Casimir inequalities for the spin-(1, 3/2, 3/2) Heisenberg diamond chain with bonds between its nodes

Each cell n ∈ ℤ has spins aₙ, bₙ and cₙ of lengths 1, 3/2 and 3/2 (ħ = 1), and

H = Σₙ [−2 (aₙ·bₙ + aₙ·cₙ + bₙ·aₙ₊₁ + cₙ·aₙ₊₁) + 2 bₙ·cₙ + 3 aₙ·aₙ₊₁].

Bound the ground-state energy per cell, e, in exact rationals by adding angular momenta.

Bounds are rounded outwards (lower ones down, upper ones up), but a fraction's decimal after ≈ is rounded to the nearest. The gap and percentages come from the printed bounds, and the one after “at most” is rounded up.

Averaged over n, let x = ⟨aₙ·bₙ + aₙ·cₙ + bₙ·aₙ₊₁ + cₙ·aₙ₊₁⟩/4, y = ⟨bₙ·cₙ⟩ and z = ⟨aₙ·aₙ₊₁⟩, so that e = −8x + 2y + 3z. A block here is two groups of spins, with one coupling inside each and one between them. The pairs in a group of total length A add up to [A(A + 1) − Σs(s + 1)]/2, and groups of lengths A ≥ B have a scalar product in [−B(A + 1), AB]. A block's lowest level, averaged over its images under the lattice's symmetries, is a linear inequality on the means, and a linear program combines these.

Single bonds give x ≤ 3/2, y ≥ −15/4 and z ≥ −2, so e ≥ −12 − 15/2 − 6 = −51/2 = −25.5.

Blocks of three spins:
- With b₁ + c₁ of length 0, 1, 2 or 3, −a₁·(b₁ + c₁) + b₁·c₁ is at least 0 − 15/4 = −15/4, −1 − 11/4 = −15/4, −2 − 3/4 = −11/4 or −3 + 9/4 = −3/4, so −2x + y ≥ −15/4 (the last optimum had −27/4).
- With a₁ + a₂ of length 0, 1 or 2, −2 b₁·(a₁ + a₂) + 3 a₁·a₂ is at least 0 − 6 = −6, −3 − 3 = −6 or −6 + 3 = −3, so −4x + 3z ≥ −6 (was −12).
Then e = 2(−2x + y) + (−4x + 3z) ≥ −15/2 − 6 = −27/2 = −13.5. An optimal point is x = 3/8, y = −3, z = −3/2.

Blocks of up to four spins:
- Of the 12 choices of length for a₁ + a₂ and b₁ + c₁, −3 (a₁ + a₂)·(b₁ + c₁) + a₁·a₂ + 3 b₁·c₁ is least at (0, 0), (2, 1) and (2, 2), the first giving 0 − 2 − 45/4 = −53/4, so −12x + 3y + z ≥ −53/4 (was −15).
- a₂·(a₁ + a₃) ≥ −1×(2 + 1), so z ≥ −3/2.
Then e = (2/3)(−12x + 3y + z) + (7/3)z ≥ −53/6 − 7/2 = −37/3 ≈ −12.3333. An optimal point is x = 1/6, y = −13/4, z = −3/2. Such blocks of five or six gain nothing in x, y and z alone.

All two-group blocks of up to six among seven consecutive spins (ordered a₁, b₁, c₁, a₂, …), with 9 unknowns, stay at −37/3.

From above, take products of blocks in which two groups at full length are coupled to their least total spin. The projection theorem gives the moments, and a bond between blocks has their product. Periods of 1, 2 and 3 cells were searched.
- Single spins, repeated every two cells: point a₁, b₁, b₂ up and c₁, a₂, c₂ down. Then x = (4×3/2 − 4×3/2)/8 = 0, y = −9/4 and z = −1, so e ≤ −15/2 = −7.5.
- Pairs, repeated every two cells: couple b₁ with c₁ to a singlet, so that ⟨b₁·c₁⟩ = −15/4; likewise b₂ with c₂; point a₁ up and a₂ down. Then x = 0, y = −15/4 and z = −1, so e ≤ −21/2 = −10.5.
- Up to four spins: nothing lower was found.

Numerically, locally translation-invariant density matrices on 6 spins certify e ≥ −13.50001 (0.9 s for the best cluster tried), and a matrix-product state of bond dimension 32 certifies e ≤ −11.703 (2 s). The gap between the rational bounds −37/3 and −21/2 is 1.83, about 16% of |e| ≈ 11.703. By the numerical bounds, the rational lower bound's own error is at most 35% of that gap.

The matrix-product state has x = 0.000, y = −3.750 and z = −1.401 (uncertified). Its excess over −37/3, which includes its own error, is the sum of each inequality's slack times its multiplier:

inequality | slack | multiplier | product
−12x + 3y + z ≥ −53/4 | 0.599 | 2/3 | 0.399
z ≥ −3/2 | 0.099 | 7/3 | 0.231

These products, from the rounded means, add up to 0.630.

With coupling J on the z bonds, e = −8x + 2y + Jz. Other blocks then matter too:
- a₁·a₂ ≤ 1×1, so z ≤ 1.

J | optimal x, y, z | e ≥
0 to 2/3 | 1, −3/4, 1 | −19/2 + J
2/3 to 8 | 1/6, −13/4, −3/2 | −47/6 − (3/2)J